Ten impenetrable particles of unequal masses

Point particles of masses 4, 2, 1, 6, 6, 1, 2, 6, 3 and 4 keep that order in a hard box of length 1. H = −Σ(1/mᵢ)∂ᵢ², and ψ vanishes at every contact, so this is a billiard in a 10-simplex. Bound its ground energy E, in units of π².

Bounds are rounded outwards (lower ones down, upper ones up). Percentages come from the printed bounds.

Equal masses m are free fermions with E = 385/m, and adding mass lowers E, so 385/6 ≤ E ≤ 385.

Let s₀, …, s₁₀ be the gaps. Their product φ is positive, and its local energy Hφ/φ, whose minimum is a lower bound (Barta), is 1/(2s₀s₁) + 1/(s₁s₂) + 2/(s₂s₃) + 1/(3s₃s₄) + 1/(3s₄s₅) + 2/(s₅s₆) + 1/(s₆s₇) + 1/(3s₇s₈) + 2/(3s₈s₉) + 1/(2s₉s₁₀). Apply AM–GM with the weights (5, 4, 8, 3, 3, 8, 5, 3, 5, 5)/49. The resulting monomial is least at s = (5, 9, 12, 11, 6, 11, 13, 8, 8, 10, 5)/98, so π²E ≥ 8×49³/(5¹⁰·6⁶·8³⁶·9⁹·10¹⁵·11²²·12¹²·13¹³·15⁵·18⁹·20¹⁰)^(1/49), or E ≥ 89.76.

Dropping the kinetic energy of every (k + 1)-th particle turns it into a wall that may stand anywhere. A block between walls costs e/length², and by Hölder the blocks together cost at least (Σ∛e)³. Unequal blocks are triangles and tetrahedra, certified by finite elements. Their e and all cube roots are rounded down.

k | frozen particles | blocks' masses and e | cost
1 | 1, 3, 5, 7, 9 | (2) 1/2; (6) 1/6; (1) 1; (6) 1/6; (4) 1/4 | (0.793 + 0.550 + 1 + 0.550 + 0.629)³ ≥ 43.68
1 | 2, 4, 6, 8, 10 | (4) 1/4; (1) 1; (6) 1/6; (2) 1/2; (3) 1/3 | (0.629 + 1 + 0.550 + 0.793 + 0.693)³ ≥ 49.22
2 | 1, 4, 7, 10 | (2, 1) 3.643; (6, 1) 2.475; (6, 3) 1.214 | (1.538 + 1.352 + 1.066)³ ≥ 61.91
2 | 2, 5, 8 | (4) 1/4; (1, 6) 2.475; (1, 2) 3.643; (3, 4) 1.450 | (0.629 + 1.352 + 1.538 + 1.131)³ ≥ 100.5
2 | 3, 6, 9 | (4, 2) 1.821; (6, 6) 5/6; (2, 6) 1.555; (4) 1/4 | (1.221 + 0.941 + 1.158 + 0.629)³ ≥ 61.58
3 | 1, 5, 9 | (2, 1, 6) 6.729; (1, 2, 6) 6.832; (4) 1/4 | (1.887 + 1.897 + 0.629)³ ≥ 85.94
3 | 2, 6, 10 | (4) 1/4; (1, 6, 6) 5.220; (2, 6, 3) 4.622 | (0.629 + 1.734 + 1.665)³ ≥ 65.35
3 | 3, 7 | (4, 2) 1.821; (6, 6, 1) 5.220; (6, 3, 4) 3.381 | (1.221 + 1.734 + 1.500)³ ≥ 88.41
3 | 4, 8 | (4, 2, 1) 7.518; (6, 1, 2) 6.729; (3, 4) 1.450 | (1.958 + 1.887 + 1.131)³ ≥ 123.2

Each particle moves in k of its k + 1 rows, so E ≥ 43.68 + 49.22 ≥ 92.90, E ≥ (61.91 + 100.5 + 61.58)/2 ≥ 111.9 and E ≥ (85.94 + 65.35 + 88.41 + 123.2)/3 ≥ 120.9. From above, try Πsᵃ, with a power a for each gap.

gap | adjacent Σ1/m | a | Σ(1/m)/(2a − 1) | mean s
s₀ | 1/4 | 1 | 1/4 | 3/42.5 = 0.071
s₁ | 1/4 + 1/2 = 3/4 | 3/2 | 3/8 | 4/42.5 = 0.094
s₂ | 1/2 + 1 = 3/2 | 7/4 | 3/5 | 4.5/42.5 = 0.106
s₃ | 1 + 1/6 = 7/6 | 7/4 | 7/15 | 4.5/42.5 = 0.106
s₄ | 1/6 + 1/6 = 1/3 | 5/4 | 2/9 | 3.5/42.5 = 0.082
s₅ | 1/6 + 1 = 7/6 | 7/4 | 7/15 | 4.5/42.5 = 0.106
s₆ | 1 + 1/2 = 3/2 | 7/4 | 3/5 | 4.5/42.5 = 0.106
s₇ | 1/2 + 1/6 = 2/3 | 3/2 | 1/3 | 4/42.5 = 0.094
s₈ | 1/6 + 1/3 = 1/2 | 5/4 | 1/3 | 3.5/42.5 = 0.082
s₉ | 1/3 + 1/4 = 7/12 | 5/4 | 7/18 | 3.5/42.5 = 0.082
s₁₀ | 1/4 | 1 | 1/4 | 3/42.5 = 0.071

With Σ(2a + 1) = 42.5 and the fourth column's sum, Dirichlet's integral gives π²E ≤ 41.5×40.5×(1543/360)/4. A polynomial factor improves on it:

degree | terms | E ≤ | excess over 123.2 | time
0 | 1 | 182.5 | 48% | 10 ms
1 | 11 | 179.5 | 46% | 10 ms
2 | 66 | 164.9 | 34% | 20 ms
3 | 286 | 160.9 | 31% | 0.2 s

So 123.2 ≤ E ≤ 160.9, where the lower bound is the cost of freezing particles 4 and 8, since each row is a bound by itself. The last trial state has the mean gaps (0.066, 0.093, 0.116, 0.108, 0.073, 0.108, 0.116, 0.090, 0.081, 0.084, 0.065).